7 particles with the Riesz repulsion 1/r⁶ in a periodic 3D cell

7 identical classical particles lie in a periodic cell of volume 7, which is the primitive cell of a bcc lattice. They and their images interact by v(r) = 1/r⁶. Enclose e₀, the least value of the energy per particle e.

Bounds, including those on the frustration, are rounded outwards (lower ones down, upper ones up). Gaps come from the printed bounds.

The edges are 2.087, 2.087, 2.087, and the wave exp(2πik·x) with indices (n₁ n₂ n₃) has k² = q/2.904, where q = n₁² + n₂² + n₃² + n₁n₂ + n₁n₃ + n₂n₃. Take Ewald's split v = s + w with s = ∫ exp(−τr²) τ² dτ/Γ(3) over τ > π, and let a hat denote the Fourier transform. Then e = b + ½ Σ s(r) + ½ Σ m ŵ(k). The first sum is over a particle's partners and images, averaged over particles, and the second over k ≠ 0, with m = |Σ exp(2πik·x)|²/49. The constant is b = [ŵ(0) − w(0)]/2 = 2.5839. Both sums are nonnegative, so e₀ ≥ 2.58.

A Bravais lattice fits if its reciprocal basis has integer indices with determinant ±7. The best found are:
basis | q | first three r (partners) | ½ Σ s | ½ Σ m ŵ | e, at most
(1 0 1) (2 −1 −1) (0 2 −1) | 3, 3, 3 | 1.018 (6), 1.288 (6), 1.578 (6) | 1.064 | 0.369 | 4.017
(1 −1 −1) (1 0 1) (1 2 −2) | 2, 3, 5 | 0.77 (2), 1.089 (2), 1.241 (2) | 3.68 | 0.66 | 6.93
(1 0 0) (1 −1 −2) (1 −3 1) | 1, 5, 6 | 0.75 (2), 0.843 (2), 0.895 (2) | 6.92 | 1.81 | 11.32
(1 0 0) (0 2 −1) (2 −1 −3) | 1, 3, 9 | 0.571 (2), 1.033 (2), 1.129 (2) | 27.0 | 2.0 | 31.6
The best of 304 numerical descents is lower by 0.058. Its fractional coordinates are about (0 0 0), (0.01 0.84 0.5), (0.36 0.48 0.52), (0.49 0.49 0.02), (0.51 0.98 0.51), (0.64 0.13 0.15), (0.99 0.5 0.87). A particle's nearest partners average 3.43 at 0.98–0.99, 0.86 at 1.15, 3.43 at 1.17–1.19, 1.71 at 1.22, 1.71 at 1.25–1.26 and 1.71 at 1.30, and its verified energy gives e₀ ≤ 3.959.

Following Delsarte and Yudin, move a function g(x) = Σ g_k cos(2πk·x)/7 from the first sum to the second. Both stay nonnegative if g lies below s summed over images and g_k ≥ −ŵ(k), and the bound rises by [g₀ − g(0)]/2. Linear programs find g, and Taylor bounds on boxes prove the inequality. Gaps are relative to the 1.38 between b and the upper bound. Unused waves have g_k = 0, so their ½ Σ m ŵ is dropped, which is listed for the best trial on the same scale. The relaxed (dual) optimum can give an unused wave an impossible m ≤ −0.002, and the first with k² < 5.5 is named.
q up to | waves | lower bound | gap | dropped | violated | seconds
1 | 12 | 3.282 | 49% | 25% | m(1 1 −1) = −0.14 | 0.1
2 | 18 | 3.376 | 42% | 24% | m(3 0 −1) = −0.058 | 0.1
3 | 42 | 3.567 | 28% | 7.0% | m(3 0 −1) = −0.059 | 0.1
7 | 134 | 3.717 | 18% | under 0.1% | m(3 0 0) = −0.14 | 0.3
10 | 200 | 3.723 | 17% | under 0.1% | – | 0.3
13 | 320 | 3.723 | 17% | under 0.1% | – | 0.3
So 3.723 ≤ e₀ ≤ 3.959.

Some waves of the best certificate, with m averaged over those related by symmetry (uncertified; 0 means zero within the solvers' tolerance):
indices | number | q | k | ŵ | ŵ + g_k | m, relaxed | m, trial
(1 0 0) | 12 | 1 | 0.587 | 1.75 | 2.56 | 0 | 0.0014
(1 1 −1) | 6 | 2 | 0.830 | 0.422 | 0.407 | 0 | 0.0050
(2 0 −1) | 24 | 3 | 1.016 | 0.112 | 0 | 0.15 | 0.18
(2 0 0) | 12 | 4 | 1.174 | 0.0314 | 0 | 0.54 | 0.41
(2 1 −1) | 24 | 5 | 1.312 | 0.00909 | 0 | 0.16 | 0.15
(3 −1 −1) | 8 | 6 | 1.437 | 0.00269 | 0 | 0.15 | 0.15
(3 0 −1) | 48 | 7 | 1.552 | 0.000810 | 0.021 | 0 | 0.014
(2 2 −2) | 6 | 8 | 1.660 | 0.000247 | 0 | 0.35 | 0.085
(3 0 0) | 12 | 9 | 1.760 | 7.61×10⁻⁵ | 0.013 | 0 | 0.16
Over all waves, and from unrounded values, the trial's ½ Σ (ŵ + g_k) m is 22% of the gap, with 9% from (1 0 0), and its pairs' s − g is the rest.

The infinite fcc crystal has e = 3.6135. This cell provably frustrates it, by between 0.10 and 0.35 per particle.